Is the CCSD density matrix that of any state? CNCHS with C1–S at 1.9 Å, (8e, 8o)

The model geometry is planar Cs, with these bond lengths in Å: C1–S 1.61; C1–N 1.36; C2–N 1.18; C1–H 1.10. Angles: C1–N–C2 180°, S–C1–N 125°, H–C1–N 112°. From there C1–S is set to 1.9 Å, the pieces moving rigidly. H is the Coulomb Hamiltonian of 8 electrons in the 8 natural orbitals of a ¹A′ CASSCF/def2-SVP solution, with 14 inner orbitals (12 a′, 2 a″) kept full. This finite model is defined by its integrals in double precision, and its lower bounds say nothing about the continuum.

Orbitals (Cs labels; main atomic weights; outer means beyond the valence shells):
1 (a′): σ(C1–S); S 3p 39%, C1 2p 35%
2 (a′): on C2; C2 2s 61%, C2 2p 32%
3 (a″): π(C2–N); N 2p 67%, C2 2p 26%
4 (a′): in-plane π(C2–N); N 2p 61%, C2 2p 32%
5 (a″): π*(C2–N); C2 2p 73%, N 2p 25%
6 (a′): in-plane π*(C2–N); C2 2p 66%, N 2p 31%
7 (a′): σ*(C1–S); S 3p 50%, C1 2p 24%
8 (a″): outer N p

The determinant Φ with occupations |22220000⟩ lies at −527.9450 hartree. E is H's lowest singlet eigenvalue, in millihartree (mEh) from there, and −E will be called the correlation energy. Which positivity conditions do the CCSD moments break, and does that take the CCSD energy below E?

Energy bounds are rounded outwards (lower ones down, upper ones up), and the Hartree–Fock, MP2, CCSD and CCSD(T) energies towards E. The bounds' gaps, and the percentages that follow, come from the printed numbers.

⟨H⟩ is linear in the one- and two-electron density matrices (the moments), so its minimum under conditions that every state obeys is a lower bound, here certified in interval arithmetic. The minimizing moments are called the optimum. With annihilators a, occupations n = a†a and their total N, ⟨B†B⟩ ≥ 0 for any linear combination B of monomials aa (D), a†a† (Q) or a†a (G). For aaa (T1) or a†aa (T2), the three-electron terms cancel in ⟨B†B + BB†⟩ ≥ 0. The moments are spin-invariant, and obey the sum rules ⟨X(N − 8)⟩ = ⟨XS_z⟩ = 0 for X = 1 or a†a.

Full CI (900 ¹A′ functions) gives a state Ψ with the leading weights |22220000⟩ 0.923, |22111100⟩ 0.017, |22200200⟩ 0.013, |02220020⟩ 0.012, |20222000⟩ 0.0092, |22022000⟩ 0.0078. Ψ proves E ≤ −100.883 and is numerically exact, so a lower bound's gap to that is its own slack. MP2, CCSD (iterated from the CISD amplitudes) and CCSD(T) are floating-point values for the same H, on the restricted Hartree–Fock solution that Φ relaxes to. Its HOMO–LUMO gap is 0.75 hartree. In mEh from Φ, it lies at −0.747, MP2 at −76.093, CCSD at −98.233 and CCSD(T) at −100.176.

The CCSD moments are symmetrized matrix elements between its left (Λ) and right states. They obey the sum rules and give its energy, but since the two states differ, squares need not be positive. Like the optima, they are uncertified. In this selection, n with no arrow counts both spins, and S is an orbital's spin.
rounded mean of | Ψ | CCSD | DQG+T1+T2 | DQG
n₁ | 1.968 | 1.968 | 1.968 | 1.967
n₂ | 1.966 | 1.968 | 1.966 | 1.958
n₃ | 1.959 | 1.964 | 1.959 | 1.954
n₄ | 1.948 | 1.952 | 1.948 | 1.940
n₅ | 0.062 | 0.055 | 0.062 | 0.071
n₆ | 0.058 | 0.052 | 0.059 | 0.066
n₇ | 0.033 | 0.033 | 0.033 | 0.036
n₈ | 0.006 | 0.006 | 0.006 | 0.009
a†₆↑a†₆↓a₄↓a₄↑ | −0.116 | −0.115 | −0.116 | −0.125
a†₇↑a†₇↓a₁↓a₁↑ | −0.111 | −0.111 | −0.111 | −0.113
a†₅↑a†₅↓a₂↓a₂↑ | −0.096 | −0.094 | −0.096 | −0.096
S₄·S₆ | −0.013 | −0.011 | −0.013 | −0.012
S₃·S₄ | −0.004 | −0.004 | −0.004 | −0.008

An eigenvalue is the least value of a condition's mean square over B with coefficients of norm 1. For the CCSD moments:
condition | eigenvalue | its operator B
D | −0.00004 | 0.69 a₆↓a₆↑ − 0.44 a₈↓a₅↑ + 0.44 a₈↑a₅↓ − 0.26 a₅↓a₅↑ − 0.14 a₇↓a₇↑ + …
Q | −0.00012 | 0.86 a†₄↑a†₄↓ − 0.25 a†₃↑a†₃↓ − 0.25 a†₂↑a†₂↓ + 0.24 a†₁↑a†₄↓ − 0.24 a†₁↓a†₄↑ + …
G | −0.00011 | 0.55 a†₄↑a₆↑ − 0.55 a†₄↓a₆↓ − 0.40 a†₃↑a₅↑ + 0.40 a†₃↓a₅↓ + 0.15 a†₁↑a₆↑ + …
T1 | −0.00007 | 0.65 a₆↑a₅↓a₂↑ − 0.64 a₆↓a₅↑a₂↑ − 0.23 a₈↓a₆↑a₂↑ + 0.23 a₈↑a₆↓a₂↑ + 0.15 a₆↑a₅↓a₁↑ + …
T2 | −0.00009 | 0.95 a†₅↓a₈↑a₃↑ − 0.20 a†₆↓a₈↑a₄↑ + 0.18 a†₈↓a₅↑a₃↑ + …

CCSD violates D, for example on orbitals 1 [σ(C1–S)], 3 [π(C2–N)], 4 [in-plane π(C2–N)], 5 [π*(C2–N)] and 6 [in-plane π*(C2–N)]. Take B₁ = a₃↑a₁↑, B₂ = a₄↑a₃↑ and B₃ = a₆↑a₅↑.
rounded mean of | Ψ | CCSD
B₁†B₁ = n₁↑n₃↑ | 0.964090 | 0.966426
B₂†B₂ = n₃↑n₄↑ | 0.957820 | 0.961056
B₃†B₃ = n₅↑n₆↑ | 0.004476 | 0.002666
B₁†B₂ = −n₃↑a†₁↑a₄↑ | −0.000621 | −0.000832
B₁†B₃ = a†₁↑a†₃↑a₆↑a₅↑ | 0.009417 | 0.008724
B₂†B₃ = a†₃↑a†₄↑a₆↑a₅↑ | −0.054560 | −0.050066
For B = B₁ − 5B₂ − 93B₃, the last column gives ⟨B†B⟩ = 0.966426 + 25×0.961056 + 8649×0.002666 + 10×0.000832 − 186×0.008724 − 930×0.050066 = −0.124664, against 11.136362 in Ψ.

CCSD violates Q, for example on orbitals 3 [π(C2–N)], 4 [in-plane π(C2–N)], 5 [π*(C2–N)], 6 [in-plane π*(C2–N)] and 8 [outer N p]. Take B₁ = a†₆↑a†₈↑, B₂ = a†₅↑a†₆↑ and B₃ = a†₃↑a†₄↑.
rounded mean of | Ψ | CCSD
B₁†B₁ = (1−n₆↑)(1−n₈↑) = 1 − n₆↑ − n₈↑ + n₆↑n₈↑ | 0.968215 | 0.970813
B₂†B₂ = (1−n₅↑)(1−n₆↑) = 1 − n₅↑ − n₆↑ + n₅↑n₆↑ | 0.944757 | 0.948863
B₃†B₃ = (1−n₃↑)(1−n₄↑) = 1 − n₃↑ − n₄↑ + n₃↑n₄↑ | 0.004129 | 0.002745
B₁†B₂ = (1 − n₆↑)a†₅↑a₈↑ | 0.000560 | 0.000337
B₁†B₃ = a₈↑a₆↑a†₃↑a†₄↑ = a†₃↑a†₄↑a₈↑a₆↑ | −0.010111 | −0.011241
B₂†B₃ = a₆↑a₅↑a†₃↑a†₄↑ = a†₃↑a†₄↑a₆↑a₅↑ | −0.054560 | −0.050066
For B = B₁ + 4B₂ + 73B₃, the last column gives ⟨B†B⟩ = 0.970813 + 16×0.948863 + 5329×0.002745 + 8×0.000337 − 146×0.011241 − 584×0.050066 = −0.096308, against 4.753002 in Ψ.

CCSD violates T1, for example on orbitals 3 [π(C2–N)], 4 [in-plane π(C2–N)], 5 [π*(C2–N)], 6 [in-plane π*(C2–N)] and 8 [outer N p]. Take B₁ = a₈↑a₆↑a₅↑, B₂ = a₅↑a₄↑a₃↑ and B₃ = a₈↑a₄↑a₃↑ (braces are anticommutators).
rounded mean of | Ψ | CCSD
{B₁†, B₁} = n₅↑n₆↑n₈↑ + (1−n₅↑)(1−n₆↑)(1−n₈↑) = 1 − n₅↑ − n₆↑ − n₈↑ + n₅↑n₆↑ + n₅↑n₈↑ + n₆↑n₈↑ | 0.942016 | 0.945919
{B₂†, B₂} = n₃↑n₄↑n₅↑ + (1−n₃↑)(1−n₄↑)(1−n₅↑) | 0.011839 | 0.011457
{B₃†, B₃} = n₃↑n₄↑n₈↑ + (1−n₃↑)(1−n₄↑)(1−n₈↑) | 0.005346 | 0.004152
{B₁†, B₂} = [n₅↑ + (1−n₅↑)]a†₆↑a†₈↑a₄↑a₃↑ = a†₆↑a†₈↑a₄↑a₃↑ | −0.010111 | −0.011241
{B₁†, B₃} = [n₈↑ + (1−n₈↑)]a†₅↑a†₆↑a₄↑a₃↑ = a†₅↑a†₆↑a₄↑a₃↑ | −0.054560 | −0.050066
{B₂†, B₃} = [n₃↑n₄↑ − (1−n₃↑)(1−n₄↑)]a†₅↑a₈↑ = −(1 − n₃↑ − n₄↑)a†₅↑a₈↑ | 0.004697 | 0.004756
For B = B₁ − 7B₂ + 20B₃, the last column gives ⟨B†B + BB†⟩ = 0.945919 + 49×0.011457 + 400×0.004152 + 14×0.011241 − 40×0.050066 − 280×0.004756 = −0.008834, against 0.304521 in Ψ.

CCSD violates T2, for example on orbitals 3 [π(C2–N)], 4 [in-plane π(C2–N)], 5 [π*(C2–N)], 6 [in-plane π*(C2–N)] and 8 [outer N p]. Take B₁ = a†₃↓a₈↑a₅↑, B₂ = a†₆↓a₈↑a₄↑, B₃ = a†₈↓a₅↑a₃↑ and B₄ = a†₅↓a₈↑a₃↑, with {B₂†, B₃} = 0.
rounded mean of | Ψ | CCSD
{B₁†, B₁} = (1−n₃↓)n₅↑n₈↑ + n₃↓(1−n₅↑)(1−n₈↑) = n₃↓ − n₃↓n₅↑ − n₃↓n₈↑ + n₅↑n₈↑ | 0.956607 | 0.960878
{B₂†, B₂} = n₄↑(1−n₆↓)n₈↑ + (1−n₄↑)n₆↓(1−n₈↑) | 0.017755 | 0.017021
{B₃†, B₃} = n₃↑n₅↑(1−n₈↓) + (1−n₃↑)(1−n₅↑)n₈↓ | 0.011653 | 0.011035
{B₄†, B₄} = n₃↑(1−n₅↓)n₈↑ + (1−n₃↑)n₅↓(1−n₈↑) | 0.009202 | 0.008075
{B₁†, B₂} = [n₈↑ + (1−n₈↑)]a†₅↑a†₆↓a₄↑a₃↓ = a†₅↑a†₆↓a₄↑a₃↓ | 0.017820 | 0.018564
{B₁†, B₃} = [n₅↑ + (1−n₅↑)]a†₈↑a†₈↓a₃↓a₃↑ = a†₈↑a†₈↓a₃↓a₃↑ | −0.022988 | −0.022494
{B₁†, B₄} = −[n₈↑ + (1−n₈↑)]a†₅↑a†₅↓a₃↓a₃↑ = −a†₅↑a†₅↓a₃↓a₃↑ | 0.088662 | 0.085253
{B₂†, B₄} = −[n₈↑ + (1−n₈↑)]a†₄↑a†₅↓a₆↓a₃↑ = −a†₄↑a†₅↓a₆↓a₃↑ | 0.003848 | 0.004013
{B₃†, B₄} = −[n₃↑ + (1−n₃↑)]a†₅↑a†₅↓a₈↓a₈↑ = −a†₅↑a†₅↓a₈↓a₈↑ | −0.003426 | −0.003468
For B = B₁ + 2B₂ − 2B₃ − 12B₄, the last column gives ⟨B†B + BB†⟩ = 0.960878 + 4×0.017021 + 4×0.011035 + 144×0.008075 + 4×0.018564 + 4×0.022494 − 24×0.085253 − 48×0.004013 − 48×0.003468 = −0.005026, against 0.085519 in Ψ.

The lower bounds L are:
conditions | L | gap over −E | seconds
DQ | −563.584 | 459% | 0.3
DQG | −108.651 | 7.7% | 0.5
DQG+T1 | −103.852 | 2.9% | 1.3
DQG+T1+T2 | −101.176 | 0.29% | 8.9
Each comes with an identity ⟨H⟩ − L = a sum of squares, which holds for any moments that obey the sum rules. Split by condition, the certificates found give, in mEh:
certificate | moments | D | Q | G | T1 | T2 | rounding | ⟨H⟩ − L
DQ | Ψ | 101.325 | 361.376 | – | – | – | 0.000 | 462.701
DQ | CCSD | 101.792 | 363.559 | – | – | – | 0.000 | 465.351
DQG | Ψ | 0.889 | 1.626 | 5.253 | – | – | 0.000 | 7.768
DQG | CCSD | 1.000 | 1.746 | 7.671 | – | – | 0.001 | 10.418
DQG+T1 | Ψ | 0.265 | 0.133 | 1.565 | 1.006 | – | 0.000 | 2.969
DQG+T1 | CCSD | 0.341 | 0.210 | 3.706 | 1.362 | – | 0.000 | 5.619
DQG+T1+T2 | Ψ | 0.002 | 0.006 | 0.034 | 0.000 | 0.250 | 0.001 | 0.293
DQG+T1+T2 | CCSD | 0.003 | 0.015 | 0.080 | 0.000 | 2.844 | 0.001 | 2.943

CCSD is at least 2.650 mEh above E (about 2.6% of −E), although no state has its moments. CCSD(T) is at least 0.707 mEh above E (about 0.70% of −E). MP2 is at least 24.790 mEh above E (about 25% of −E).